Blume–Emery–Griffiths model on the pyrochlore lattice, with J₁, K₁, h and D

The infinite pyrochlore lattice has sites (0,0,0), (1,1,0), (1,0,1), (0,1,1), repeated with periods (2,2,0), (2,0,2) and (0,2,2), with metric R² = x² + y² + z². Each site has a spin S = 0 or ±1, and H = Σ J SᵢSⱼ + Σ K Sᵢ²Sⱼ² + Σ D Sᵢ² − Σ h Sᵢ, counting each pair once, with couplings labelled by symmetry class.

class | R² | example | pairs per site
1 | 2 | (0,0,0) to (1,1,0) | 3

Bound the ground-state energy per site, E₀, for (J₁, K₁, h, D) = (5, 3, 1, 3), (4, −3, 2, 6), (3, 2, 29, 1), (6, 1, 9, 1), (3, 1, 2, −1), (3, 3, 8, 1) and (−5, 1, 1, 2).

With spatial averages M = ⟨S⟩, Q = ⟨S²⟩, C = ⟨SᵢSⱼ⟩ and X = ⟨Sᵢ²Sⱼ²⟩, the energy per site is E = 3J₁C₁ + 3K₁X₁ − hM + DQ. An inequality that holds in every state of a small cluster can be averaged over all the cluster's symmetry images. That makes it a linear constraint on these moments in any configuration, periodic or not. Below, a, b, c, … are the values on a cluster's sites, in order, and brackets give the classes of their pairs. Each step adds a constraint that the last optimum violates, and minimizes E again. The steps were picked from a wider search, with the final certificate known.

For (5, 3, 1, 3), E = −M + 3Q + 15C₁ + 9X₁. Term by term, E ≥ −16 at the moments (M, Q, C₁, X₁) = (1, 0, −1, 0).
On the site a (0,0,0), the integer N = a has ⟨N⟩ = M and ⟨N²⟩ = Q, so N(N−1) ≥ 0 gives L₁ = −M + Q ≥ 0. It was −1 at the last optimum; now linear programming gives E ≥ −15 at (0, 0, −1, 0).
On (0,0,0), (1,1,0) [in class 1], (a+b)(a+b−1) ≥ 0 gives L₂ = −M + Q + C₁ ≥ 0. It was −1; now E ≥ −14 at (−1, 0, −1, 0).
On the sites of L₂, (a+b)(a+b+1) ≥ 0 gives L₃ = M + Q + C₁ ≥ 0. It was −2; now E ≥ −12 at (0, 1, −1, 0).
On the sites of L₂, ab + a²b² ≥ 0 in all 3² states, so L₄ = C₁ + X₁ ≥ 0. It was −1; now E ≥ −3 at (0, 1, −1, 1).
On the equilateral triangle a (0,0,0), b (1,1,0), c (1,0,1) [all pairs in class 1], (a+b+c)(a+b+c−1) ≥ 0 gives L₅ = −M + Q + 2C₁ ≥ 0. It was −1; now E ≥ −2/3 at (−1/3, 1, −2/3, 2/3).
On the sites of L₅, (a+b+c)(a+b+c+1) ≥ 0 gives L₆ = M + Q + 2C₁ ≥ 0. It was −2/3; now E ≥ 0 at (0, 0, 0, 0).
The certificate is E = 9L₄ + 2L₅ + L₆, in which no term is negative. From above, a search of periodic cells suggests S = 0 everywhere. Per cell SᵢSⱼ sums to 0 over 12 pairs, which matches the optimum, so E₀ = 0.
Relative to the ordering energy (a uniformly random configuration’s energy minus this one’s), 6, the gap went 267%, 250%, 233%, 200%, 50%, 11%, 0, and dropping one constraint reopens it to 75% (L₄), 22% (L₅) or 11% (L₆). For general couplings the multipliers are 3K₁ + 2D − 3J₁ on L₃, 3K₁ on L₄, (h + D)/2 on L₅ and (6J₁ − 6K₁ − h − 3D)/2 on L₆. Varying h alone, the proof holds for −3 ≤ h ≤ 3. Above 3 the structure is beaten by S = +1 where x − y + z ≡ 2 mod 4; otherwise S = 0 (4-site cell), with moments (1/4, 1/4, 0, 0).

For (4, −3, 2, 6), E = −2M + 6Q + 12C₁ − 9X₁. With L₁ to L₆, E ≥ −9 at (0, 0, 0, 1).
On the sites of L₅, 2a² + 2b² + 2c² + 3ab + 3ac + 3bc − a²b² − a²c² − b²c² ≥ 0 in all 3³ states, so L₇ = 2Q + 3C₁ − X₁ ≥ 0. It was −1; now E ≥ −23/3 at (1/3, 1, −1/3, 1).
On the regular tetrahedron a (0,0,0), b (1,1,0), c (1,0,1), d (0,1,1) [all pairs in class 1], N = a+b+c+d has ⟨N⟩ = 4M and ⟨N²⟩ = 4Q + 12C₁, so N(N−1) ≥ 0 gives L₈ = −M + Q + 3C₁ ≥ 0. It was −1/3; now E ≥ −7 at (1/2, 1/2, 0, 1).
The certificate is E + 7 = 2L₇ + 2L₈ + 7(1 − X₁). Take S = −1 where z ≡ 1 mod 2; otherwise S = +1 (4-site cell). Per cell SᵢSⱼ sums to −4 over 12 pairs, and the moments are (0, 1, −1/3, 1), so E₀ = −7.
Relative to the ordering energy, 7, the gap went 29%, 9.5%, 0, and dropping one constraint reopens it to 29% (L₇) or 9.5% (L₈).

For (3, 2, 29, 1), E = −29M + Q + 9C₁ + 6X₁. With L₁ to L₈, E ≥ −28 at (1, 1, 0, 0).
On the sites of L₂, (a+b−1)(a+b−2) ≥ 0 gives L₉ = 1 − 3M + Q + C₁ ≥ 0. It was −1; now E ≥ −19 at (1, 1, 1, 0).
On the sites of L₂, −a² − b² + a²b² ≥ −1 in all 3² states, so L₁₀ = 1 − 2Q + X₁ ≥ 0. It was −1; now E ≥ −14 at (1/2, 1/2, 0, 0).
On the sites of L₅, (a+b+c−1)(a+b+c−2) ≥ 0 gives L₁₁ = 2 − 9M + 3Q + 6C₁ ≥ 0. It was −1; now E ≥ −41/3 at (2/3, 2/3, 1/3, 1/3).
On the sites of L₈, N = a+b+c+d has ⟨N⟩ = 4M and ⟨N²⟩ = 4Q + 12C₁, so (N−2)(N−3) ≥ 0 gives L₁₂ = 3 − 10M + 2Q + 6C₁ ≥ 0. It was −1/3; now E ≥ −27/2 at (3/4, 3/4, 1/2, 1/2).
The certificate is E + 27/2 = 6L₁ + 6L₉ + 6L₁₀ + (1/2)L₁₂. Take S = 0 where x − y + z ≡ 2 mod 4; otherwise S = +1 (4-site cell). Per cell SᵢSⱼ sums to 6 over 12 pairs, which matches the optimum, so E₀ = −27/2.
Relative to the ordering energy, 10/3 + 27/2 = 101/6, the gap went 86%, 33%, 3.0%, 0.99%, 0, and dropping one constraint reopens it to 6.9% (L₁), 5.9% (L₉), 33% (L₁₀) or 0.99% (L₁₂). For general couplings the multipliers are 3J₁ + 12K₁ − h + 2D on L₁, (3h − 12J₁ − 18K₁ − 3D)/2 on L₉, 3K₁ on L₁₀ and (6J₁ + 6K₁ − h + D)/4 on L₁₂. Varying h alone, the proof holds for 25 ≤ h ≤ 31. Above 31 the structure is beaten by S = +1 everywhere, with moments (1, 1, 1, 1).

For (6, 1, 9, 1), E = −9M + Q + 18C₁ + 3X₁. With L₁ to L₁₂, E ≥ −32/9 at (13/36, 19/36, −1/18, 1/18).
On (0,0,0), (1,1,0), (1,0,1), add these lines, whose means follow the arrows:
  −(a + b + c) → −3M
  −(a² + b² + c²) → −3Q
  ab + ac + bc → 3C₁
  a²b² + a²c² + b²c² → 3X₁
Over 3³ states the least sum is −2, so L₁₃ = 2 − 3M − 3Q + 3C₁ + 3X₁ ≥ 0. It was −2/3; now E ≥ −13/4 at (3/8, 7/8, −1/6, 3/4).
On the sites of L₈, N = a+b+c+d has ⟨N⟩ = 4M and ⟨N²⟩ = 4Q + 12C₁, so (N−1)(N−2) ≥ 0 gives L₁₄ = 1 − 6M + 2Q + 6C₁ ≥ 0. It was −1/2; now E ≥ −3 at (1/4, 3/4, −1/6, 1/2).
The certificate is E + 3 = (9/2)L₈ + (3/2)L₁₀ + (1/2)L₁₃ + (1/2)L₁₄. Take S = −1 at (1,0,1); S = 0 at (0,1,1); otherwise S = +1, with periods (2,2,0), (2,0,2), (0,2,2) (4-site cell). Per cell SᵢSⱼ sums to −2 over 12 pairs, which matches the optimum, so E₀ = −3.
Relative to the ordering energy, 2 + 3 = 5, the gap went 11%, 5.0%, 0, and dropping one constraint reopens it to 30% (L₈), 5.0% (L₁₀), 4.0% (L₁₃) or 5.0% (L₁₄). As M = 1/4 + (1/2)L₈ − (1/4)L₁₄, any configuration within ε of E₀ has 1/4 − (1/2)ε ≤ M ≤ 1/4 + (1/9)ε.

For (3, 1, 2, −1), E = −2M − Q + 9C₁ + 3X₁. With L₁ to L₁₄, E ≥ −15/8 at (−1/8, 5/8, −1/4, 1/4).
On the regular tetrahedron a (0,0,0), b (1,1,0), c (1,0,1), d (0,1,1), add:
  −2(a² + b² + c² + d²) → −8Q
  a²b² + a²c² + a²d² + b²c² + b²d² + c²d² → 6X₁
Over 3⁴ states the least sum is −3, so L₁₅ = 3 − 8Q + 6X₁ ≥ 0. It was −1/2; now E ≥ −33/20 at (−3/20, 3/4, −3/10, 1/2).
On the sites of L₈, N = a+b+c+d has ⟨N⟩ = 4M and ⟨N²⟩ = 4Q + 12C₁, so N(N+1) ≥ 0 gives L₁₆ = M + Q + 3C₁ ≥ 0. It was −3/10; now E ≥ −3/2 at (0, 3/4, −1/4, 1/2).
The certificate is E + 3/2 = (5/2)L₈ + (1/2)L₁₅ + (1/2)L₁₆. Take S = −1 at (0,1,1); S = +1 at (0,0,0); otherwise S = 0, with periods (2,2,0), (2,0,2), (0,2,2) (4-site cell). Per cell SᵢSⱼ sums to −2 over 12 pairs, and the moments are (0, 1/2, −1/6, 1/6), so E₀ = −3/2.
Relative to the ordering energy, 2/3 + 3/2 = 13/6, the gap went 17%, 6.9%, 0, and dropping one constraint reopens it to 29% (L₈), 14% (L₁₅) or 6.9% (L₁₆).

For (3, 3, 8, 1), E = −8M + Q + 9C₁ + 9X₁. With L₁ to L₁₆, E ≥ −47/24 at (7/24, 3/8, 0, 0).
On the sites of L₅, −a² − b² − c² + a²b² + a²c² + b²c² ≥ −1 in all 3³ states, so L₁₇ = 1 − 3Q + 3X₁ ≥ 0. It was −1/8; now E ≥ −17/9 at (5/18, 1/3, 0, 0).
On the sites of L₁₅, add:
  −(a + b + c + d) → −4M
  −(a² + b² + c² + d²) → −4Q
  ab + ac + ad + bc + bd + cd → 6C₁
  a²b² + a²c² + a²d² + b²c² + b²d² + c²d² → 6X₁
Over 3⁴ states the least sum is −2, so L₁₈ = 1 − 2M − 2Q + 3C₁ + 3X₁ ≥ 0. It was −2/9; now E ≥ −7/4 at (1/4, 1/4, 0, 0).
The certificate is E + 7/4 = (13/4)L₁ + (5/4)L₈ + (7/4)L₁₈ + (15/4)X₁. Take S = +1 where x − y + z ≡ 2 mod 4; otherwise S = 0 (4-site cell). Per cell SᵢSⱼ sums to 0 over 12 pairs, which matches the optimum, so E₀ = −7/4.
Relative to the ordering energy, 14/3 + 7/4 = 77/12, the gap went 3.2%, 2.2%, 0, and dropping one constraint reopens it to 2.2% (L₁₈). Dropping just L₁ or L₈ costs nothing. As M = 1/4 − (3/4)L₁ + (1/4)L₈ − (1/4)L₁₈ + (3/4)X₁, any configuration within ε of E₀ has 1/4 − (3/13)ε ≤ M ≤ 1/4 + (1/5)ε.

For (−5, 1, 1, 2), E = −M + 2Q − 15C₁ + 3X₁. With L₁ to L₁₈, E ≥ −15 at (0, 0, 1, 0).
On the sites of L₂, (a−b)(a−b−1) ≥ 0 gives L₁₉ = Q − C₁ ≥ 0. It was −1; now E ≥ −11 at (1, 1, 1, 1).
The certificate is E + 11 = L₁ + 3L₁₀ + 7L₁₉ + 8(1 − C₁). Take S = +1 everywhere. Per cell SᵢSⱼ sums to 12 over 12 pairs, which matches the optimum, so E₀ = −11.
Relative to the ordering energy, 8/3 + 11 = 41/3, the gap went 29%, 0, and dropping one constraint reopens it to 3.7% (L₁₀) or 29% (L₁₉). Dropping just L₁ costs nothing. For general couplings the multipliers are h on L₁, 3K₁ on L₁₀, 6K₁ − h + D on L₁₉ and h − 3J₁ − 6K₁ − D on (1 − C₁). Varying h alone, the proof holds for 0 ≤ h ≤ 8.

The searches whose results were kept took 0.3 s.